Young-diagram inequalities for the SU(3) chain of linked squares

For each n ∈ ℤ, the sites aₙ, bₙ, cₙ and dₙ have three states (colours), P swaps two sites, and

H = Σₙ [2 [P(aₙ, bₙ) + P(aₙ, cₙ) + P(bₙ, dₙ) + P(cₙ, dₙ)] + P(dₙ, aₙ₊₁)].

Bound the ground-state energy per cell, e, in exact rationals.

Bounds and percentage ranges are rounded outwards (lower ends down, upper ends up), but values after ≈ are rounded to the nearest. The gap and percentages come from the printed bounds.

Averaged over n, let x = ⟨P(aₙ, bₙ) + P(aₙ, cₙ) + P(bₙ, dₙ) + P(cₙ, dₙ)⟩/4 and y = ⟨P(dₙ, aₙ₊₁)⟩, so that e = 8x + y. A block here is two groups of sites, with one coupling inside each and one between them. The sum P(A) of all swaps in a group equals Σ(column − row) over the boxes of its Young diagram, which has at most three rows and is written by row lengths. The swaps across are P(A; B) = P(A ∪ B) − P(A) − P(B), and α⊗β → γ gives the diagrams of A, B and A ∪ B. A block's lowest level, averaged over its images under the lattice's symmetries, is a linear inequality on the means, and a linear program combines these.

Single bonds give x ≥ −1 and y ≥ −1, so e ≥ −8 − 1 = −9. Such blocks of three gain nothing in x and y alone.

Blocks of four sites:
- P(a₁, d₁; b₁, c₁) is least for [11]⊗[2] → [211], at −2 + 1 − 1 = −2, tied with [2]⊗[11] → [211] and [2]⊗[2] → [22], so x ≥ −1/2 (the last optimum had −1).
Then e = 8x + y ≥ −4 − 1 = −5. An optimal point is x = −1/2, y = −1. Such blocks of five or six gain nothing in x and y alone.

Bring in the uncoupled p = ⟨P(bₙ, cₙ)⟩, q = ⟨P(bₙ, aₙ₊₁) + P(cₙ, aₙ₊₁) + P(dₙ, bₙ₊₁) + P(dₙ, cₙ₊₁)⟩/4, r = ⟨P(bₙ, cₙ₊₁) + P(cₙ, bₙ₊₁)⟩/2 and t = ⟨P(bₙ, bₙ₊₁) + P(cₙ, cₙ₊₁)⟩/2, which must cancel in the end:
- 3P(b₁, c₁, a₂; d₁) − P(b₁, c₁, a₂) is least for [21]⊗[1] → [211], at 3(−2 − 0) − 0 = −6, tied with [3]⊗[1] → [31], so 6x + 3y − p − 2q ≥ −6.
- 4P(b₁, c₁, b₂, c₂; d₁, a₂) + P(b₁, c₁, b₂, c₂) + 7P(d₁, a₂) is least for [211]⊗[11] → [222], at 4(−3 + 2 + 1) + (−2) + 7×(−1) = −9, tied with [22]⊗[2] → [222], [31]⊗[11] → [321] and [4]⊗[11] → [411], so 16x + 7y + 2p + 16q + 2r + 2t ≥ −9.
- 2P(c₁, a₂; d₁) − P(c₁, a₂) is least for [11]⊗[1] → [111], at 2(−3 + 1) − (−1) = −3, tied with [2]⊗[1] → [21], so 2x + 2y − q ≥ −3.
- −2P(b₁, c₁; b₂) + P(b₁, c₁) is least for [11]⊗[1] → [21], at −2(0 + 1) + (−1) = −3, tied with [2]⊗[1] → [3], so p − 2r − 2t ≥ −3.
Then e = (13/2)x + (1/12)(6x + 3y − p − 2q) + (1/36)(16x + 7y + 2p + 16q + 2r + 2t) + (5/18)(2x + 2y − q) + (1/36)(p − 2r − 2t) ≥ −13/4 − 1/2 − 1/4 − 5/6 − 1/12 = −59/12 ≈ −4.9167. An optimal point is x = −1/2, y = −11/12, p = −1/12, q = 1/6, r = 1, t = 11/24.

All two-group blocks of up to six among seven consecutive sites (ordered a₁, b₁, c₁, d₁, a₂, …), with 11 unknowns, stay at −59/12. The uncoupled p, q, r and t were picked with hindsight, by trying subsets of the means in this program's certificate.

From above, take products of antisymmetrized blocks. A swap is −1 inside one, and between blocks its mean is the chance of equal colours. Periods of 1, 2 and 3 cells were searched.
- Single sites, repeated every cell: give colour 1 to a₁, colour 2 to b₁, c₁ and colour 3 to d₁. Then x = 0 and y = 0, so e ≤ 0.
- Pairs, repeated every cell: antisymmetrize a₁b₁ in colours {1, 2} and c₁d₁ in colours {1, 3}. Then x = (−2×1 + 2×1/4)/4 = −3/8 and y = 1/4, so e ≤ −11/4 = −2.75.
- Up to three sites, repeated every three cells: antisymmetrize a₁b₁c₁ in a singlet, d₁a₂b₂ in a singlet, c₂d₂a₃ in a singlet and b₃c₃d₃ in a singlet. Then x = (−6×1 + 6×1/3)/12 = −1/3 and y = (−2×1 + 1/3)/3 = −5/9, so e ≤ −29/9 ≈ −3.2222.

Numerically, weighted clusters of 9 sites certify e ≥ −4.536 (0.6 s for the best cluster tried), and a matrix-product state of bond dimension 32 certifies e ≤ −4.333 (2 s). The gap between the rational bounds −59/12 and −29/9 is 1.69, about 23% of the best upper bound's depth below the infinite-temperature energy of 3. By the numerical bounds, the rational lower bound's own error is 22 to 35% of that gap.

The matrix-product state has x = −0.478, y = −0.510, p = 1.000, q = 0.115, r = 0.553 and t = 0.553 (uncertified). Its excess over −59/12, which includes its own error, is the sum of each inequality's slack times its multiplier:

inequality | slack | multiplier | product
x ≥ −1/2 | 0.022 | 13/2 | 0.143
6x + 3y − p − 2q ≥ −6 | 0.372 | 1/12 | 0.031
16x + 7y + 2p + 16q + 2r + 2t ≥ −9 | 3.834 | 1/36 | 0.107
2x + 2y − q ≥ −3 | 0.909 | 5/18 | 0.253
p − 2r − 2t ≥ −3 | 1.788 | 1/36 | 0.050

These products, from the rounded means, add up to 0.584.